Sb–D stretches of chlorostibine, deuterated, with 2 quanta

In chlorostibine (SMILES [Cl][SbH2]), take 2 Sb–D bonds that share their Sb atom (with D in place of H), and no other motion. With Δrᵢ a bond's extension and Morse parameters a = 1.41 Å⁻¹, let xᵢ = aᵢΔrᵢ ∈ ℝ, pᵢ = −i∂/∂xᵢ and yᵢ = 1 − exp(−xᵢ). Masses, angles and B3LYP/def2-TZVPP force constants, rounded, give in cm⁻¹

H = 16.9(p₁² + p₂²) + 27500(y₁² + y₂²) − 160y₁y₂.

With eigenvalues E₀ ≤ E₁ ≤ … counted by multiplicity, enclose the cluster E₃ to E₅, in which the bonds share 2 quanta. All claims are about this model, not about experiment.

Bounds, including derived ones and the highest Ritz value, are rounded outwards (lower ones down, upper ones up), and the fraction paid for each cross term is rounded up. Percentages come from the printed numbers.

Uncoupled, the Morse levels are 1363.452(v + ½) − 16.9(v + ½)². In products of those states the cluster's diagonal energies are 3980.4 for |20⟩, |02⟩; 4014.1 for |11⟩. Moving one quantum gives elements such as ⟨20|H|11⟩ = −2.6; for harmonic bonds 1 and 2 with a single quantum it would be −80/40.34 = −2.0, where 40.34 is √(27500/16.9). The eigenvalues of this block are the usual local-mode estimate, and are not bounds.

To count levels, pay for each cross term out of its two squares (2|ab| ≤ a² + b²). That leaves 1 of the pᵢ² terms and 0.997 of the yᵢ² terms, so H is at least a sum of Morse oscillators with levels 1361.405(v + ½) − 16.9(v + ½)². It gives E₃ ≥ 3974.3, which is 5.62 too low. But it has just 6 states with at most 2 quanta, and the lowest of the others, |03⟩, proves E₆ ≥ 5234.3.

That is 1220 above the highest Ritz value in those 6 products, 4014.50, so Temple's inequality, with that Ritz vector's variance, gives E₅ ≥ 4014.48. For the other levels it would divide by spacings inside the cluster. Lehmann's method needs only the outer gap: if (H − λ)(H − 5234.3) is negative on a j-dimensional space, then E_(6−j) > λ. The table gives the distance between Lehmann's and Ritz's bounds before rounding (but with their floating-point margins), for three levels and for the widest in the cluster, which is also given relative to the cluster's spread of 34.6.

quanta in the basis | functions | E₀ | E₃ | E₅ | widest | widest/spread | time
≤ 2 | 6 | 4.9×10⁻⁵ | 0.0096 | 0.014 | 0.014 | 0.040% | 20 ms
≤ 4 | 15 | 1.6×10⁻⁷ | 0.00074 | 0.00080 | 0.00080 | 0.0023% | 30 ms
≤ 6 | 28 | 1.0×10⁻⁸ | 5.6×10⁻⁶ | 4.2×10⁻⁶ | 5.6×10⁻⁶ | 1.6×10⁻⁵% | 20 ms
≤ 8 | 45 | 1.2×10⁻⁸ | 5.8×10⁻⁸ | 4.0×10⁻⁸ | 5.8×10⁻⁸ | 1.7×10⁻⁷% | 30 ms

The best enclosures are 1354.97543 ≤ E₀ ≤ 1354.97544 and the following. The last column is the Ritz state's weight on products with all quanta in one bond, uncertified.

level | enclosure | block's eigenvalue | which is | weight
E₃ | [3979.91888, 3979.91889] | 3979.92365 | too high | 0.99
E₄ | [3980.42344, 3980.42345] | 3980.42889 | too high | 1.00
E₅ | [4014.48872, 4014.48873] | 4014.49393 | too high | 0.01

The same calculation encloses the lower clusters. The lowest 2 levels of a cluster span [3.8188, 3.8189] with 1 quantum and [0.50455, 0.50457] with 2. So for these Sb–D bonds the span provably shrinks from 1 to 2 quanta.

Gaps and ratios use the printed bounds unless stated. Intermediate decimals and uncertified values are each rounded from full precision.